Ising model on the two-sublattice honeycomb lattice, with J₁, J₂, J₃ and J₄

The infinite two-sublattice honeycomb lattice consists of the integer points (x, y) with x − y ≡ 1 (type A) or 2 (type B) mod 3, with metric R² = x² + xy + y². Each site has a spin σ = ±1, and H = Σ J σᵢσⱼ, counting each pair once, with couplings labelled by symmetry class.

class | R² | example | pairs per site
1 | 1 | (1,0) to (0,1), A–B | 3/2
2 | 3 | (1,0) to (0,2), A–A | 3/2
3 | 4 | (1,0) to (−1,0), A–B | 3/2
4 | 7 | (−2,0) to (0,1), A–B | 3

Bound the ground-state energy per site, E₀, for (J₁, J₂, J₃, J₄) = (−4, 4, 1, 2), (4, 1, 1, −1), (−6, 1, 1, 1), (−4, 1, 1, 1) and (6, 3, −1, −3).

With spatial averages C = ⟨σᵢσⱼ⟩, the energy per site is E = (3/2)J₁C₁ + (3/2)J₂C₂ + (3/2)J₃C₃ + 3J₄C₄. An inequality that holds in every state of a small cluster can be averaged over all the cluster's symmetry images. That makes it a linear constraint on these moments in any configuration, periodic or not. Below, a, b, c, … are the values on a cluster's sites, in order, and brackets give the classes of their pairs. Each step adds a constraint that the last optimum violates, and minimizes E again. The steps were picked from a wider search, with the final certificate known.

For (−4, 4, 1, 2), E = −6C₁ + 6C₂ + (3/2)C₃ + 6C₄. Term by term, E ≥ −39/2 at the moments (C₁, C₂, C₃, C₄) = (1, −1, −1, −1).
On the triangle a (1,0), b (0,1), c (0,2) [ab, bc in class 1; ac in 2], ⟨(a−b+c)²⟩ = 3 − 4C₁ + 2C₂ ≥ 1, as the sum is odd, so L₁ = 1 − 2C₁ + C₂ ≥ 0. It was −2 at the last optimum; now linear programming gives E ≥ −27/2 at (0, −1, −1, −1).
On the triangle a (1,0), b (3,1), c (0,2) [ac in 2; ab, bc in 4], (a+b+c)² ≥ 1 gives L₂ = 1 + C₂ + 2C₄ ≥ 0. It was −2; now E ≥ −15/2 at (1, 1, −1, −1).
On (0,−1), (1,0), (0,1) [bc in 1; ab in 2; ac in 3], (a−b+c)² ≥ 1 gives L₃ = 1 − C₁ − C₂ + C₃ ≥ 0. It was −2, but (1/3, −1/3, −1, −1/3) still reaches −15/2.
On (−1,0), (1,0), (0,2) [bc in 2; ab in 3; ac in 4], (a+b+c)² ≥ 1 gives L₄ = 1 + C₂ + C₃ + C₄ ≥ 0. It was −2/3; now E ≥ −27/4 at (1/2, 0, −1/2, −1/2).
On a (−1,0), b (1,0), c (0,1), d (−2,2), e (0,2) [bc, ce in 1; be in 2; ac, ad, cd in a further class 2′, with R² = 3; ab, de in 3; ae, bd in 4], ⟨(2a+2b−c+2d+2e)²⟩ = 17 − 8C₁ + 8C₂ + 16C₃ + 16C₄ ≥ 1, so L₅ = 2 − C₁ + C₂ + 2C₃ + 2C₄ ≥ 0. It was −1/2; now E ≥ −13/2 at (1/3, −1/3, −1/3, −1/3).
The certificate is E + 13/2 = (11/4)L₁ + (9/4)L₂ + (1/2)L₄ + (1/2)L₅, in which no term is negative. From above, a search of periodic cells suggests σ = −1 only where y ≡ 0, 1 mod 4 (8-site cell). Per cell 4 of 12, 8 of 12, 8 of 12 and 16 of 24 pairs are antiparallel, which matches the optimum, so E₀ = −13/2.
Relative to the ordering energy (a uniformly random configuration’s energy minus this one’s), 13/2, the gap went 200%, 108%, 15%, 15%, 3.8%, 0, and dropping one constraint reopens it to 85% (L₁), 62% (L₂), 3.8% (L₄) or 3.8% (L₅). For general couplings the multipliers are (2J₂ − 2J₁ − J₃ − 2J₄)/4 on L₁, (6J₄ − 3J₃)/4 on L₂, (2J₁ + 4J₂ + J₃ − 4J₄)/2 on L₄ and (J₃ + 2J₄ − J₁ − 2J₂)/2 on L₅. Varying J₄ alone, the proof holds for 3/2 ≤ J₄ ≤ 9/4.

For (4, 1, 1, −1), E = 6C₁ + (3/2)C₂ + (3/2)C₃ − 3C₄. With L₁ to L₅, E ≥ −12 at (−1, −1, −1, 1).
On the sites of L₁, (a+b+c)² ≥ 1 gives L₆ = 1 + 2C₁ + C₂ ≥ 0. It was −2; now E ≥ −9 at (−1, 1, −1, 1).
On (0,−1), (1,0), (2,0) [bc in 1; ab in 2; ac in 4], (b+c−a)² ≥ 1 gives L₇ = 1 + C₁ − C₂ − C₄ ≥ 0. It was −2; now E ≥ −7 at (−1/3, −1/3, −1, 1).
On the sites of L₂, (a−b+c)² ≥ 1 gives L₈ = 1 + C₂ − 2C₄ ≥ 0. It was −4/3; now E ≥ −6 at (−1/2, 0, −1, 1/2).
On the sites of L₃, (a+b+c)² ≥ 1 gives L₉ = 1 + C₁ + C₂ + C₃ ≥ 0. It was −1/2; now E ≥ −21/4 at (−1/2, 0, −1/2, 1/2).
On a (1,−1), b (2,0), c (0,1), d (2,1), e (0,2) [bd, ce in 1; de in 2; ab, ac, bc in 2′; be, cd in 3; ad, ae in 4], ⟨(2b+2c+2d+2e−a)²⟩ = 17 + 16C₁ + 8C₂ + 16C₃ − 8C₄ ≥ 1, so L₁₀ = 2 + 2C₁ + C₂ + 2C₃ − C₄ ≥ 0. It was −1/2; now E ≥ −39/8 at (−1/2, 0, −1/4, 1/2).
On a (1,−1), b (1,0), c (2,0), d (0,1), e (2,1), f (0,2), add these lines, whose means follow the arrows:
  2(ce + df) + bc + bd → 6C₁
  2ef + be + bf → 4C₂
  2(cf + de) → 4C₃
  −(ae + af) → −2C₄
  2cd − (ac + ad) → 0, in class 2′
Over 2⁶ states the least sum is −4, so L₁₁ = 2 + 3C₁ + 2C₂ + 2C₃ − C₄ ≥ 0. It was −1/2; now E ≥ −9/2 at (−1/2, 0, 0, 1/2).
On a (1,0), b (2,0), c (0,1), d (2,1), e (3,1), f (0,2), g (1,3), add:
  2ab + ac + bd + cf + de → 6C₁
  af − (df + dg) → −C₂
  −eg → −C₃
  −(bg + cg + ef) − 2ae → −5C₄
  bc − be → 0, in class 2′
Over 2⁷ states the least sum is −5, so L₁₂ = 5 + 6C₁ − C₂ − C₃ − 5C₄ ≥ 0. It was −1/2; now E ≥ −13/3 at (−5/9, 1/9, −1/9, 1/3).
The certificate is E + 13/3 = (5/12)L₆ + (5/12)L₇ + (11/12)L₁₁ + (1/3)L₁₂. Take σ = −1 only at (0,−1), (1,0), (2,0), (−1,1), (1,2), (0,4), with periods (3,−3), (3,3) (12-site cell). Per cell 14 of 18, 8 of 18, 10 of 18 and 12 of 36 pairs are antiparallel, which matches the optimum, so E₀ = −13/3.
Relative to the ordering energy, 13/3, the gap went 177%, 108%, 62%, 38%, 21%, 13%, 3.8%, 0, and dropping one constraint reopens it to 7.0% (L₆), 7.0% (L₇), 10% (L₁₁) or 3.8% (L₁₂). As C₃ = −1/9 − (5/18)L₆ + (13/18)L₇ + (7/18)L₁₁ − (2/9)L₁₂, any configuration within ε of E₀ has −1/9 − (2/3)ε ≤ C₃ ≤ −1/9 + (26/15)ε.

For (−6, 1, 1, 1), E = −9C₁ + (3/2)C₂ + (3/2)C₃ + 3C₄. With L₁ to L₁₂, E ≥ −9 at (1, 1, 1, −1).
On the sites of L₇, (a−b+c)² ≥ 1 gives L₁₃ = 1 − C₁ − C₂ + C₄ ≥ 0. It was −2; now E ≥ −84/13 at (7/13, 1/13, −5/13, −5/13).
On a (1,−1), b (1,0), c (2,0), d (−1,1), e (0,1), f (0,2), add:
  −(ab + bc + de + ef) → −4C₁
  2df − (bd + bf) → 0, in class 2
  2(ad + cf) → 4C₃
  2(af + cd) → 4C₄
  2ac − (ae + ce) → 0, in class 2′
Over 2⁶ states the least sum is −4, so L₁₄ = 1 − C₁ + C₃ + C₄ ≥ 0. It was −4/13; now E ≥ −6 at (3/5, 1/5, −1/5, −1/5).
On (0,1), (3,1), (0,4) [all pairs in a further class 5′, with R² = 9], (a+b+c)² ≥ 1 gives 1 + 3C₅′ ≥ 0. On a (1,0), b (0,1), c (2,1), d (3,1), e (0,2) [ab, be, cd in 1; ac, ae, ce in 2; bc in 3; ad, de in 4; bd in 5′], ⟨(a−b−c+d+e)²⟩ = 5 − 6C₁ − 2C₂ + 2C₃ + 4C₄ − 2C₅′ ≥ 1, so 2 − 3C₁ − C₂ + C₃ + 2C₄ − C₅′ ≥ 0. Adding these two with weights 1 and 3 cancels C₅′ and leaves L₁₅ = 7 − 9C₁ − 3C₂ + 3C₃ + 6C₄ ≥ 0. It was −4/5; now E ≥ −29/5 at (7/15, −1/15, −1/15, −7/15).
On a (0,−1), b (1,−1), c (−1,0), d (1,0), e (2,0), f (−1,1), g (0,1), k (0,2), add:
  −(bd + de + fg + gk) − 2(ab + ac + cf) → −10C₁
  2af − (df + dk) → 0, in class 2
  2ek → 2C₃
  2(ae + bk + ck + ef) → 8C₄
  2bc − (bg + eg) → 0, in class 2′
Over 2⁸ states the least sum is −8, so L₁₆ = 4 − 5C₁ + C₃ + 4C₄ ≥ 0. It was −4/15; now E ≥ −23/4 at (1/2, 0, −1/6, −1/3).
The certificate is E + 23/4 = (39/16)L₁ + (3/8)L₁₄ + (5/16)L₁₅ + (3/16)L₁₆. Take σ = −1 only where 4x − y ≡ 1, 2, 5, 7, 10, 11, 16, 20 mod 24 (16-site cell). Per cell 6 of 24, 12 of 24, 14 of 24 and 32 of 48 pairs are antiparallel, which matches the optimum, so E₀ = −23/4.
Relative to the ordering energy, 23/4, the gap went 57%, 12%, 4.3%, 0.87%, 0, and dropping one constraint reopens it to 57% (L₁), 1.2% (L₁₄), 4.3% (L₁₅) or 0.87% (L₁₆). The simpler choice of σ = −1 only where x + y ≡ 0, 1, 2 mod 6 (12-site cell) has moments (5/9, 1/9, 1/9, −1/3), so the certificate's nonzero term is L₁₄ = 2/9, and it lies (3/8)·(2/9) = 1/12 above the lower bound.

For (−4, 1, 1, 1), E = −6C₁ + (3/2)C₂ + (3/2)C₃ + 3C₄. With L₁ to L₁₆, E ≥ −30/7 at (3/7, −1/7, −1/7, −3/7).
The certificate is E + 30/7 = (39/28)L₁ + (3/28)L₂ + (15/14)L₁₄ + (3/7)L₁₆. Take σ = +1 only where 4x − y ≡ 1, 2, 5, 7, 10, 11 mod 21 (14-site √7×√7 cell). Per cell 6 of 21, 12 of 21, 12 of 21 and 30 of 42 pairs are antiparallel, which matches the optimum, so E₀ = −30/7.
Relative to the ordering energy, 30/7, dropping one constraint reopens the gap to 47% (L₁), 1.1% (L₂), 3.9% (L₁₄) or 2.7% (L₁₆). For general couplings the multipliers are (24J₂ + 3J₃ − 9J₁ − 24J₄)/28 on L₁, (9J₁ + 18J₂ − 3J₃ + 24J₄)/28 on L₂, (3J₁ + 6J₂ + 27J₃ − 6J₄)/14 on L₁₄ and (6J₄ − 3J₁ − 6J₂ − 6J₃)/14 on L₁₆. Varying J₂ alone, the proof holds for 5/6 ≤ J₂ ≤ 2. Below 5/6 the structure is beaten by σ = −1 only where 4x − y ≡ 1, 2, 5, 7, 10, 11, 16, 20 mod 24 (16-site cell), with moments (1/2, 0, −1/6, −1/3). Above 2 it is beaten by σ = −1 only where y ≡ 0, 1 mod 4 (8-site cell), with moments (1/3, −1/3, −1/3, −1/3).

For (6, 3, −1, −3), E = 9C₁ + (9/2)C₂ − (3/2)C₃ − 9C₄. With L₁ to L₁₆, E ≥ −123/13 at (−5/13, −3/13, 1, 5/13).
On the sites of L₄, (b+c−a)² ≥ 1 gives L₁₇ = 1 + C₂ − C₃ − C₄ ≥ 0. It was −8/13; now E ≥ −9 at (−3/7, −1/7, 3/7, 3/7).
On the sites of L₅, ⟨(2b+c+2e−2a−2d)²⟩ = 17 + 8C₁ + 8C₂ − 16C₃ − 16C₄ ≥ 1, so L₁₈ = 2 + C₁ + C₂ − 2C₃ − 2C₄ ≥ 0. It was −2/7; now E ≥ −222/25 at (−11/25, −3/25, 7/25, 11/25).
On the sites of L₁₄, add:
  ab + bc + de + ef → 4C₁
  2df − (bd + bf) → 0, in class 2
  −2(ad + cf) → −4C₃
  −2(af + cd) → −4C₄
  2ac − (ae + ce) → 0, in class 2′
Over 2⁶ states the least sum is −4, so L₁₉ = 1 + C₁ − C₃ − C₄ ≥ 0. It was −4/25; now E ≥ −96/11 at (−5/11, −1/11, 1/11, 5/11).
On the sites of L₁₆, add:
  2(ab + ac + cf) + bd + de + fg + gk → 10C₁
  2af − (df + dk) → 0, in class 2
  −2ek → −2C₃
  −2(ae + bk + ck + ef) → −8C₄
  2bc − (bg + eg) → 0, in class 2′
Over 2⁸ states the least sum is −8, so L₂₀ = 4 + 5C₁ − C₃ − 4C₄ ≥ 0. It was −2/11; now E ≥ −60/7 at (−3/7, −1/7, 1/7, 3/7).
The certificate is E + 60/7 = (57/28)L₆ + (69/28)L₈ + (9/14)L₁₉ + (6/7)L₂₀. Take σ = −1 only where 4x − y ≡ 1, 2, 8, 10, 13, 16, 20 mod 21 (14-site √7×√7 cell). Per cell 15 of 21, 12 of 21, 9 of 21 and 12 of 42 pairs are antiparallel, which matches the optimum, so E₀ = −60/7.
Relative to the ordering energy, 60/7, the gap went 10%, 5.0%, 3.6%, 1.8%, 0, and dropping one constraint reopens it to 5.0% (L₆), 17% (L₈), 0.88% (L₁₉) or 1.8% (L₂₀). As C₄ = 3/7 + (2/7)L₆ − (2/7)L₈ + (1/7)L₁₉ − (1/7)L₂₀, any configuration within ε of E₀ has 3/7 − (1/6)ε ≤ C₄ ≤ 3/7 + (2/9)ε.

The searches whose results were kept took 1 s.